Choosing among the T1 and T2′ conditions

Example 1: boron trichloride, in STO-3G

Boron trichloride (BCl₃, SMILES ClB(Cl)Cl, with its heavy atoms numbered from the left). Its nuclei are fixed at these points, in Å:
Cl1 0 0 −1.723
B 0 0 0
Cl3 1.493 0 0.862
Cl4 −1.493 0 0.862
We keep 24 electrons in 16 localized RHF/STO-3G orbitals, and freeze 32 core electrons. Filled in Hartree–Fock: 1 = sp(Cl1), 2 = py(Cl1), 3 = px(Cl1), 4 = σ(Cl1–B), 5 = σ(B–Cl3), 6 = σ(B–Cl4), 7 = sp(Cl3), 8 = py(Cl3), 9 = p(Cl3), 10 = sp(Cl4), 11 = py(Cl4), 12 = p(Cl4). Empty: 13 = σ*(Cl1–B), 14 = py(B), 15 = σ*(B–Cl3), 16 = σ*(B–Cl4).

H is the Hamiltonian in these orbitals, defined by its integrals rounded to doubles, and E₀ is its lowest singlet energy, in this finite basis and not the continuum. Energies are in millihartree, measured from the Hartree–Fock energy, rounded to −1388.22566 hartree. Hartree–Fock means the solution that our iterations reach, which need not be the lowest. Bounds are proved, rounding errors included, and other numbers are only computed. The bounds are rounded outwards, and the windows between them come from the printed numbers. A solve can stop short of its optimum, usually by under 0.1 millihartree, so two solves of the same program can differ slightly.

A lower bound L comes from a semidefinite program that writes H − L as a sum of squares, plus terms that vanish at this electron number and spin. The P, Q and G conditions supply the squares O†O in which O is a sum of terms a_p a_q (P), of terms a†_p a†_q (Q), or of terms a†_p a_q and a constant (G). The T2′ condition supplies (C + u)†(C + u) + (C + v)(C + v)†, whose three-body parts cancel. Here C is a sum of cubic terms a†_p a_q a_r, and u and v are sums of single annihilators. The T1 condition supplies C†C + CC† with C a sum of terms a_p a_q a_r. For a singlet, T1 and T2′ each split by the spin of C, into a doublet and a quartet part. The quartet part of T2′ has no u or v, so it is plain T2. The dual program minimizes the energy over one- and two-electron density matrices that give the vanishing terms a zero mean and no allowed square a negative one. No real state need have these relaxed density matrices. A square's mean is a quadratic form in its coefficients, so each condition says that this form's matrix has no negative eigenvalue. To write it, we normal-order the terms with respect to Hartree–Fock, and count distinct products of spin-orbital operators as orthonormal.

An upper bound comes from a trial state, for which we try two or more choices of orbitals and starting point, suggested by a rough solve with the whole T2′ doublet, and keep the most promising. Apart from the bound, we compute the state's second-order perturbation correction, from a random sample of its terms if there are too many to sum.

A selected-CI trial state of about 200,000 determinants in natural orbitals gives E₀ ≤ −77.2, and second-order perturbation theory would lower its energy by less than 0.01. P and G alone give E₀ ≥ −118.6, so the window between the bounds is 41.4 wide.

P, Q, G and the whole T2′ doublet give E₀ ≥ −77.8, a window of 0.6. All of T1 and the T2 quartet add less than 0.1 to that.

In full, the cubic conditions have 1360 rows (T1 doublet), 560 rows (T1 quartet), 4096 rows (T2′ doublet) and 1920 rows (T2 quartet), one for each independent cubic term. We now start again without them, and add only some at a time, chosen by where their three orbital indices lie. Each round tries several additions, and keeps the one that gains most per new row. We stop after nine rounds, or sooner if we have fewer than four additions to try, or if what is left to gain is under 3% of the rise from our first bound to the whole T2′ doublet's. The sets of orbitals are these.
set | what it holds | orbitals
occupied | the filled orbitals | 1–12
empty | the empty orbitals | 13–16
Cl1 | the orbitals that involve Cl1 | 1–4, 13

Before trying a change, we find the lowest and the fifth-lowest eigenvalue of the enlarged matrix at the present relaxed density matrices, in thousandths. A negative eigenvalue is a violation, and any above −0.05 is shown as 0.

For each cubic condition we consider all its rows, those with a repeated index, and those with at least one, two or three indices in each set. A round's candidates are the ones that would add at least 20 rows and at least 25% to our cubic rows, with only one of each size for each condition. If there are more than nine, we make a quick estimate of the lowest eigenvalue with each, and try the six with the lowest ratio of that to √(new rows), and three others at random. We also try Q in every round until we add it.

Round 1. We try Q and 9 of the 41 candidates.
addition | new rows | lowest eigenvalue | fifth
(a) Q, in full | 256 | −40.3 | −12.1
(b) T1 doublet, at least one index in the empty set | 788 | −23.8 | −14.9
(c) T1 doublet, a repeated index | 240 | −21.4 | −8.3
(d) T1 quartet, at least one index in the occupied set | 556 | −7.6 | −7.0
(e) T2′ doublet, all three indices in the Cl1 set | 125 | −27.3 | −8.6
(f) T2′ doublet, at least two indices in the Cl1 set | 950 | −30.6 | −22.9
(g) T2′ doublet, at least one index in the Cl1 set | 2765 | −46.2 | −32.9
(h) T2′ doublet, a repeated index | 736 | −41.5 | −39.9
(i) T2 quartet, all three indices in the Cl1 set | 50 | −8.3 | −1.9
(j) T2 quartet, in full | 1920 | −18.9 | −14.8
Gains (here and below, from the unrounded bounds), largest first: (g) 30.2, (a) 28.7, (j) 25.0, (h) 21.6, (f) 10.5, (b) 10.3, (d) 5.3, (c) 4.6, (e) 4.2, (i) 2.0.
We add (a), which gives E₀ ≥ −89.9, a window of 12.7.

Round 2, with 256 rows of Q. We try 9 of the 41 candidates.
addition | new rows | lowest eigenvalue | fifth
(a) T1 doublet, at least two indices in the empty set | 212 | −2.3 | −1.8
(b) T1 doublet, at least one index in the empty set | 788 | −4.4 | −2.4
(c) T1 doublet, in full | 1360 | −4.5 | −3.5
(d) T1 quartet, at least two indices in the empty set | 76 | −1.7 | −0.6
(e) T2′ doublet, at least one index in the occupied set | 4032 | −11.7 | −6.9
(f) T2′ doublet, at least two indices in the empty set | 640 | −8.4 | −4.2
(g) T2′ doublet, at least one index in the empty set | 2368 | −9.3 | −6.9
(h) T2′ doublet, a repeated index | 736 | −3.8 | −2.3
(i) T2′ doublet, in full | 4096 | −11.9 | −7.9
Gains, largest first: (i) 12.1, (e) 11.8, (g) 11.7, (f) 6.8, (c) 4.9, (h) 3.1, (b) 2.7, (a) 0.87, (d) 0.50.
We add (f), which gives E₀ ≥ −83.1, a window of 5.9.

Round 3, with 256 rows of Q and 640 rows of T2′ doublet. We try 9 of the 29 candidates.
addition | new rows | lowest eigenvalue | fifth
(a) T1 doublet, at least one index in the Cl1 set | 920 | −1.2 | −0.4
(b) T1 doublet, in full | 1360 | −1.5 | −1.0
(c) T2′ doublet, at least one index in the empty set | 1728 | −3.8 | −1.8
(d) T2′ doublet, in full | 3456 | −4.6 | −2.5
(e) T2′ doublet, at least two indices in the Cl1 set | 832 | −1.4 | −0.8
(f) T2′ doublet, at least one index in the Cl1 set | 2368 | −2.9 | −1.6
(g) T2′ doublet, a repeated index | 552 | −1.4 | −1.0
(h) T2 quartet, at least one index in the occupied set | 1896 | −1.5 | −0.8
(i) T2 quartet, at least one index in the empty set | 1128 | −0.9 | −0.5
Gains, largest first: (d) 5.3, (c) 4.9, (f) 2.8, (g) 2.3, (e) 1.3, (h) 1.2, (b) 0.83, (i) 0.41, (a) 0.25.
We add (g), which gives E₀ ≥ −80.8, a window of 3.6.

Round 4, with 256 rows of Q and 1192 rows of T2′ doublet. We try 9 of the 24 candidates.
addition | new rows | lowest eigenvalue | fifth
(a) T1 doublet, at least one index in the occupied set | 1340 | −1.0 | −0.5
(b) T1 doublet, in full | 1360 | −1.1 | −0.7
(c) T1 quartet, at least one index in the empty set | 340 | 0 | 0
(d) T1 quartet, in full | 560 | −0.1 | 0
(e) T2′ doublet, in full | 2904 | −2.6 | −1.2
(f) T2′ doublet, at least one index in the empty set | 1584 | −2.1 | −1.0
(g) T2′ doublet, at least two indices in the Cl1 set | 648 | −0.7 | −0.3
(h) T2′ doublet, at least one index in the Cl1 set | 2064 | −1.8 | −0.9
(i) T2 quartet, at least one index in the empty set | 1128 | −0.3 | −0.1
Gains, largest first: (e) 3.0, (f) 2.9, (h) 1.8, (g) 0.75, (b) 0.39, (a) 0.30, (d) 0.01, (i) 0.01, (c) 0.00.
We add (f), which gives E₀ ≥ −77.9, a window of 0.7.

Example 2: [H₂B···H···CH₂OH]⁺ with H1 1.39 Å from B and 1.32 Å from C (singlet), in STO-3G

The definitions and methods carry over from above, with every symbol now referring to this example.

The reacting complex [H₂B···H···CH₂OH]⁺, with H1 1.39 Å from B and 1.32 Å from C, in a straight line. Its nuclei are fixed at these points, in Å:
H1 −0.006 −0.295 −0.746
B 0.004 0.001 −2.104
H3 −0.084 −0.856 −2.887
H4 0.1 1.106 −2.458
C −0.016 −0.576 0.544
O 0.1 0.584 1.33
H7 0.849 −1.195 0.776
H8 −0.927 −1.137 0.78
H9 −0.651 1.16 1.152
We keep 18 electrons in 18 localized RHF/STO-3G orbitals, and freeze 6 core electrons. Filled in Hartree–Fock: 1 = σ(B–H1–C), 2 = σ(B–H3), 3 = σ(B–H4), 4 = σ(C–O), 5 = σ(C–H7), 6 = σ(C–H8), 7 = sp(O), 8 = p(O), 9 = σ(O–H9). Empty: 10 = σ*(H1–B), 11 = σ*(H1–C), 12 = p(B), 13 = σ*(B–H3), 14 = σ*(B–H4), 15 = σ*(C–O), 16 = σ*(C–H7), 17 = σ*(C–H8), 18 = σ*(O–H9).

Energies are in millihartree, measured from the Hartree–Fock energy, rounded to −138.73952 hartree.

A selected-CI trial state of about 1 million determinants in localized orbitals gives E₀ ≤ −194.5, and second-order perturbation theory would lower its energy by 0.13. P and G alone give E₀ ≥ −301.5, so the window between the bounds is 107.0 wide.

P, Q, G and the whole T2′ doublet give E₀ ≥ −197.0, a window of 2.5. All of T1 and the T2 quartet add less than 0.1 to that.

In full, the cubic conditions have 1938 rows (T1 doublet), 816 rows (T1 quartet), 5832 rows (T2′ doublet) and 2754 rows (T2 quartet), one for each independent cubic term. The sets of orbitals are these.
set | what it holds | orbitals
occupied | the filled orbitals | 1–9
empty | the empty orbitals | 10–18
C | the orbitals that involve C | 1, 4–6, 11, 15–17
correlated | the orbitals whose occupation changes most in the trial state | 1, 4, 8, 10, 11, 15

Round 1. We try Q and 9 of the 43 candidates.
addition | new rows | lowest eigenvalue | fifth
(a) Q, in full | 324 | −145.3 | −16.1
(b) T1 doublet, all three indices in the correlated set | 70 | −79.7 | −15.2
(c) T1 doublet, at least one index in the correlated set | 1366 | −141.6 | −83.9
(d) T1 doublet, a repeated index | 306 | −127.8 | −107.0
(e) T1 quartet, all three indices in the C set | 56 | −6.9 | −2.9
(f) T1 quartet, all three indices in the correlated set | 20 | −21.9 | 0
(g) T2′ doublet, all three indices in the correlated set | 216 | −96.5 | −33.1
(h) T2′ doublet, a repeated index | 936 | −133.4 | −115.9
(i) T2 quartet, at least two indices in the empty set | 1377 | −11.3 | −9.1
(j) T2 quartet, all three indices in the correlated set | 90 | −28.1 | −7.0
Gains (here and below, from the unrounded bounds), largest first: (h) 51.9, (c) 47.6, (a) 42.9, (d) 24.5, (i) 14.4, (g) 13.0, (b) 11.4, (f) 4.2, (j) 4.1, (e) 1.5.
We add (f), which gives E₀ ≥ −297.3, a window of 102.8.

Round 2, with 20 rows of T1 quartet. We try Q and 9 of the 42 candidates.
addition | new rows | lowest eigenvalue | fifth
(a) Q, in full | 324 | −136.6 | −14.6
(b) T1 doublet, all three indices in the empty set | 240 | 0 | 0
(c) T1 doublet, at least one index in the C set | 1608 | −130.9 | −45.5
(d) T1 doublet, all three indices in the correlated set | 70 | −78.7 | −3.3
(e) T1 doublet, at least two indices in the correlated set | 502 | −84.7 | −75.7
(f) T1 doublet, at least one index in the correlated set | 1366 | −133.3 | −82.5
(g) T1 doublet, a repeated index | 306 | −119.8 | −100.5
(h) T2′ doublet, all three indices in the correlated set | 216 | −92.3 | −21.1
(i) T2′ doublet, a repeated index | 936 | −125.3 | −110.9
(j) T2 quartet, at least one index in the correlated set | 1962 | −46.0 | −23.2
Gains, largest first: (i) 48.3, (c) 46.9, (f) 43.3, (a) 39.7, (j) 38.0, (g) 21.8, (e) 14.6, (h) 9.5, (d) 7.7, (b) 0.01.
We add (a), which gives E₀ ≥ −257.6, a window of 63.1.

Round 3, with 20 rows of T1 quartet and 324 rows of Q. We try 9 of the 42 candidates.
addition | new rows | lowest eigenvalue | fifth
(a) T1 doublet, all three indices in the C set | 168 | −9.3 | −6.9
(b) T2′ doublet, at least two indices in the empty set | 2916 | −28.0 | −18.0
(c) T2′ doublet, at least one index in the empty set | 5103 | −32.2 | −28.3
(d) T2′ doublet, all three indices in the C set | 512 | −19.7 | −14.0
(e) T2′ doublet, at least two indices in the C set | 2432 | −27.1 | −20.0
(f) T2′ doublet, a repeated index | 936 | −16.4 | −11.8
(g) T2 quartet, all three indices in the C set | 224 | −8.5 | −5.8
(h) T2 quartet, at least two indices in the C set | 1144 | −10.7 | −8.9
(i) T2 quartet, at least one index in the correlated set | 1962 | −10.4 | −9.1
Gains, largest first: (c) 58.4, (b) 36.3, (e) 29.3, (i) 20.0, (f) 19.2, (h) 14.1, (d) 13.4, (a) 6.1, (g) 5.8.
We add (a), which gives E₀ ≥ −251.6, a window of 57.1.

Round 4, with 20 rows of T1 quartet, 324 rows of Q and 168 rows of T1 doublet. We try 9 of the 41 candidates.
addition | new rows | lowest eigenvalue | fifth
(a) T1 doublet, all three indices in the correlated set | 50 | −3.3 | −2.1
(b) T1 doublet, at least two indices in the correlated set | 418 | −7.1 | −5.5
(c) T1 doublet, in full | 1770 | −10.8 | −9.2
(d) T2′ doublet, at least two indices in the empty set | 2916 | −25.0 | −15.8
(e) T2′ doublet, at least one index in the correlated set | 4104 | −28.8 | −19.8
(f) T2′ doublet, a repeated index | 936 | −17.0 | −10.1
(g) T2′ doublet, in full | 5832 | −34.3 | −27.5
(h) T2 quartet, all three indices in the correlated set | 90 | −4.4 | −1.2
(i) T2 quartet, at least one index in the correlated set | 1962 | −10.0 | −8.0
Gains, largest first: (g) 54.6, (e) 36.0, (d) 30.8, (c) 22.2, (f) 16.1, (i) 16.1, (b) 6.4, (a) 1.2, (h) 0.40.
We add (a), which gives E₀ ≥ −250.4, a window of 55.9.

Round 5, with 20 rows of T1 quartet, 324 rows of Q and 218 rows of T1 doublet. We try 9 of the 39 candidates.
addition | new rows | lowest eigenvalue | fifth
(a) T1 quartet, at least one index in the empty set | 713 | −8.0 | −5.2
(b) T2′ doublet, at least two indices in the empty set | 2916 | −24.4 | −15.7
(c) T2′ doublet, at least one index in the empty set | 5103 | −28.5 | −25.5
(d) T2′ doublet, at least one index in the C set | 4832 | −26.9 | −22.7
(e) T2′ doublet, at least one index in the correlated set | 4104 | −27.9 | −19.0
(f) T2′ doublet, a repeated index | 936 | −17.5 | −10.1
(g) T2′ doublet, in full | 5832 | −34.0 | −26.7
(h) T2 quartet, all three indices in the correlated set | 90 | −3.7 | −0.7
(i) T2 quartet, a repeated index | 306 | −3.6 | −2.6
Gains, largest first: (g) 53.4, (c) 51.2, (d) 38.3, (e) 34.9, (b) 29.9, (f) 15.6, (a) 6.0, (i) 1.8, (h) 0.25.
We add (f), which gives E₀ ≥ −234.8, a window of 40.3.

Round 6, with 20 rows of T1 quartet, 324 rows of Q, 218 rows of T1 doublet and 936 rows of T2′ doublet. We try 9 of the 31 candidates.
addition | new rows | lowest eigenvalue | fifth
(a) T1 doublet, at least one index in the empty set | 1506 | −5.4 | −4.5
(b) T1 quartet, at least two indices in the C set | 320 | −2.6 | −1.7
(c) T1 quartet, at least one index in the C set | 676 | −3.4 | −2.3
(d) T2′ doublet, at least two indices in the empty set | 2448 | −14.8 | −9.7
(e) T2′ doublet, at least one index in the empty set | 4392 | −18.0 | −13.9
(f) T2′ doublet, all three indices in the C set | 336 | −7.5 | −4.4
(g) T2′ doublet, at least two indices in the C set | 2016 | −13.5 | −10.2
(h) T2′ doublet, at least two indices in the correlated set | 1200 | −9.7 | −7.9
(i) T2′ doublet, at least one index in the correlated set | 3576 | −17.3 | −13.4
Gains, largest first: (e) 37.5, (i) 33.8, (d) 26.5, (g) 24.2, (h) 19.8, (f) 11.2, (a) 9.3, (c) 2.0, (b) 1.3.
We add (f), which gives E₀ ≥ −223.6, a window of 29.1.

Round 7, with 20 rows of T1 quartet, 324 rows of Q, 218 rows of T1 doublet and 1272 rows of T2′ doublet. We try 9 of the 26 candidates.
addition | new rows | lowest eigenvalue | fifth
(a) T1 doublet, in full | 1720 | −4.5 | −3.8
(b) T2′ doublet, at least two indices in the empty set | 2280 | −10.9 | −5.9
(c) T2′ doublet, at least one index in the empty set | 4080 | −12.7 | −9.6
(d) T2′ doublet, at least two indices in the C set | 1680 | −6.4 | −4.4
(e) T2′ doublet, at least one index in the C set | 3840 | −10.8 | −8.6
(f) T2′ doublet, at least two indices in the correlated set | 1032 | −7.2 | −5.2
(g) T2′ doublet, at least one index in the correlated set | 3264 | −12.6 | −9.3
(h) T2′ doublet, in full | 4560 | −13.7 | −10.3
(i) T2 quartet, at least one index in the empty set | 2430 | −4.8 | −3.2
Gains, largest first: (h) 26.6, (c) 26.3, (g) 24.0, (e) 22.4, (b) 17.6, (f) 14.2, (d) 13.0, (a) 5.6, (i) 5.6.
We add (f), which gives E₀ ≥ −209.4, a window of 14.9.

Round 8, with 20 rows of T1 quartet, 324 rows of Q, 218 rows of T1 doublet and 2304 rows of T2′ doublet. We try 9 of the 21 candidates.
addition | new rows | lowest eigenvalue | fifth
(a) T1 doublet, at least two indices in the empty set | 860 | −1.0 | 0
(b) T1 doublet, at least one index in the empty set | 1506 | −2.7 | −1.2
(c) T1 quartet, at least one index in the C set | 676 | −0.3 | 0
(d) T2′ doublet, at least two indices in the empty set | 1764 | −5.3 | −2.9
(e) T2′ doublet, at least one index in the empty set | 3150 | −6.1 | −4.5
(f) T2′ doublet, at least one index in the C set | 2856 | −4.0 | −3.4
(g) T2′ doublet, at least one index in the correlated set | 2232 | −5.3 | −3.6
(h) T2′ doublet, in full | 3528 | −6.4 | −4.9
(i) T2 quartet, at least one index in the correlated set | 1962 | −0.6 | −0.2
Gains, largest first: (h) 12.4, (e) 12.3, (g) 9.8, (f) 8.7, (d) 8.2, (b) 1.3, (i) 0.05, (a) 0.03, (c) 0.02.
We add (d), which gives E₀ ≥ −201.2, a window of 6.7.

Round 9, with 20 rows of T1 quartet, 324 rows of Q, 218 rows of T1 doublet and 4068 rows of T2′ doublet. We try 9 of the 14 candidates.
addition | new rows | lowest eigenvalue | fifth
(a) T1 doublet, at least one index in the empty set | 1506 | −0.4 | −0.2
(b) T1 doublet, at least one index in the C set | 1392 | −0.2 | 0
(c) T1 doublet, in full | 1720 | −0.5 | −0.2
(d) T2′ doublet, in full | 1764 | −1.9 | −1.4
(e) T2′ doublet, at least one index in the empty set | 1386 | −1.9 | −1.3
(f) T2′ doublet, at least one index in the C set | 1428 | −1.5 | −1.2
(g) T2′ doublet, at least one index in the correlated set | 1116 | −1.7 | −1.1
(h) T2 quartet, at least two indices in the empty set | 1377 | −0.2 | 0
(i) T2 quartet, in full | 2754 | −0.4 | −0.2
Gains, largest first: (d) 4.2, (e) 4.1, (f) 2.9, (g) 2.6, (i) 0.05, (b) 0.02, (h) 0.02, (a) 0.01, (c) 0.01.
We add (e), which gives E₀ ≥ −197.1, a window of 2.6.